Lower bounds from smaller clusters, for d d d̄ π⁻

Four point charges move in continuous three-dimensional space, with H = Σ pᵢ²/2mᵢ + Σᵢ<ⱼ qᵢqⱼ/rᵢⱼ and ħ = 1. Particles 1 to 4 are d, d, d̄, π⁻, with charges +1, +1, −1, −1 and masses 17.75, 17.75, 17.75, 1.321 in muon masses, so that energies are in muonic hartree. Only Coulomb forces act, and nothing decays. E is the bottom of the spectrum, at zero total momentum, with identical particles symmetric in space. Labels such as 13 name groups of particles. Bound E by splitting H.

Bounds are rounded outwards (lower ones down, upper ones up), with the hydrogen molecules' inverse masses and each ν in the sums over pairs rounded down. Gaps, and percentages of them, come from the printed numbers.

If H is split into pieces, E is at least the sum of their ground energies. An attraction −g/r with kinetic energy νk²/2, where the momentum k is conjugate to the separation, has the ground energy −g²/(2ν). An isolated pair has ν = 1/mᵢ + 1/mⱼ:
attracting pairs | g | ν | energy alone
13, 23 | 1 | 1/17.75 + 1/17.75 | −4.438
14, 24 | 1 | 1/17.75 + 1/1.321 | −0.6147

Drop the repulsions (12, 34) and divide each particle's kinetic energy equally among its attractions. Rounded down, the pairs get ν₁₃ = ν₂₃ = 0.05633; ν₁₄ = ν₂₄ = 0.4066, so E ≥ −½[2 × 1/0.05633 + 2 × 1/0.4066] ≥ −20.212. Better, particle 1 gives all to 13; 2 gives all to 23; 3 gives 0.5 to 13 and 0.5 to 23; 4 gives 0.5 to 14 and 0.5 to 24. Then ν₁₃ = ν₂₃ = 0.08450; ν₁₄ = ν₂₄ = 0.3785, and E ≥ −½[2 × 1/0.08450 + 2 × 1/0.3785] ≥ −14.477.

At zero total momentum p₁ can be eliminated, and any combination Σcₙpₙ with cⱼ − cᵢ = 1 (and c₁ = 0) is conjugate to the separation of i and j. A semidefinite program picks
k₁₃ = 0.728p₂ + p₃ + 0.517p₄, ν₁₃ = 0.1043
k₁₄ = 0.047p₂ + 0.034p₃ + p₄, ν₁₄ = 0.409
k₂₃ = −0.728p₂ + 0.272p₃ − 0.212p₄, ν₂₃ = 0.1043
k₂₄ = −0.047p₂ − 0.014p₃ + 0.953p₄, ν₂₄ = 0.409
To three decimals, Σνk² is 0.112p₂² + 0.113p₃² + 0.813p₄² + 0.112p₂·p₃ + 0.113p₂·p₄ + 0.113p₃·p₄, and twice the kinetic energy is 0.113p₂² + 0.113p₃² + 0.813p₄² + 0.113p₂·p₃ + 0.113p₂·p₄ + 0.113p₃·p₄. Unrounded, the latter minus the former is positive semidefinite. So E ≥ −½[2 × 1/0.1043 + 2 × 1/0.409] ≥ −12.033.

A triple can also keep part of a repulsion. Each takes a positive part of the kinetic form, which fixes its three ν (rounded here, with their shares of the isolated values; the rest of each is spent in triples that lack that pair). Its energy is at least inf (hφ)/φ for its Hamiltonian h and any φ > 0 (Barta). Here log φ is a polynomial of 255 terms in compactified distances, and Bernstein expansions verify the infimum. With optimized shares:
134 (and likewise 234): potential −0.17/r₁₃ − 0.67/r₁₄ + 0.5/r₃₄, with ν₁₃ = 0.02130 (19%), ν₁₄ = 0.29464 (36%), ν₃₄ = 0.18979 (23%). Its pair 14 alone would have −0.7618, and the triple is above −0.7774.
123: potential −0.83/r₁₃ − 0.83/r₂₃ + 0.9/r₁₂, with ν₁₃ = 0.09121 (81%), ν₂₃ = 0.09121 (81%), ν₁₂ = 0.06673 (59%). Its pair 13 alone would have −3.776, and the triple is above −3.8327.
124: potential −0.33/r₁₄ − 0.33/r₂₄ + 0.1/r₁₂, with ν₁₄ = 0.3189 (39%), ν₂₄ = 0.3189 (39%), ν₁₂ < 0.0001. Its pair 14 alone would have −0.1707, and the triple is above −0.4031.
So E ≥ −2 × 0.7774 − 3.8327 − 0.4031 ≥ −5.791.

Alternatively, keep all six forces. At each distance R of its nuclei, a hydrogen molecule's electrons lie above the clamped curve W(R), which includes 1/R and is bounded below separately. Let −ε(s) be the resulting lower bound on the nuclear motion sk²/2 + W, so that ε(0) = 1.1746. Let 3 and 4 play the molecule's electrons, with an inverse mass of at least a = 0.05633, and keep only the relative motion of 1 and 2, whose inverse masses, rounded down, add up to ν = 0.11266. Scaling gives s = ν/a ≥ 2, and E ≥ −ε/a = −1.0118/0.05633 ≥ −17.963. Better, give a share θ of the whole potential to this molecule, with a = 0.05633, and the rest to a second, of opposite charges, in which 1 and 2 play the electrons, with inverse mass b = 0.0552. What is left lets the nuclei vibrate with s = (0.11266 − 2b)/a ≥ 0.04 and (0.81333 − 2a)/b ≥ 12. So E ≥ −1.1181θ²/a − 1.0118(1 − θ)²/b, whose maximum, near θ = 0.480, is at least −9.530. The value ε = 1.0118 isn't set by the well, but is all that is proved about W beyond R = 170.

From above, 200 correlated Gaussians give E ≤ −5.271, in ball arithmetic. Relative to that energy:
pieces | E ≥ | gap | seconds
pairs, equal shares | −20.212 | 283% | –
pairs, tuned shares | −14.477 | 175% | –
pairs, mixed momenta | −12.033 | 128% | 0.02
triples | −5.791 | 9.9% | 78
one hydrogen molecule | −17.963 | 241% | –
two hydrogen molecules | −9.530 | 81% | –
Thus −5.791 ≤ E ≤ −5.271, from the row for triples. Triples close 92% of the gap that pairs leave.

The rest is uncertified. The triples' own trial energies add up to −5.709, so up to about 16% of their gap comes from bounding them, and the rest from the splitting. With the repulsions dropped, the best triples would give about −11.8. In the Gaussian state the repulsion is 2.80 (12) and 1.12 (34), or 58% of the pairs' gap of 6.762. Each triple's mean in that state exceeds its bound. The last column is the loss, relative to |E|, of the best splitting without that triple and its copies.
triple | mean | excess, over all copies | loss without it
134 (×2) | −0.6248 | 0.3052 | 22%
123 | −3.7714 | 0.0613 | 76%
124 | −0.2509 | 0.1522 | 3.4%

The relaxations' optimal ⟨1/r⟩, beside the Gaussian state's:
pairs | coupling | pairs' optimum | triples' optimum | Gaussians
12 | +1 | dropped | 1.3 | 2.80
13, 23 | −1 | 9.59 | 5.3 | 6.06
14, 24 | −1 | 2.44 | 1.4 | 1.17
34 | +1 | dropped | 0.62 | 1.12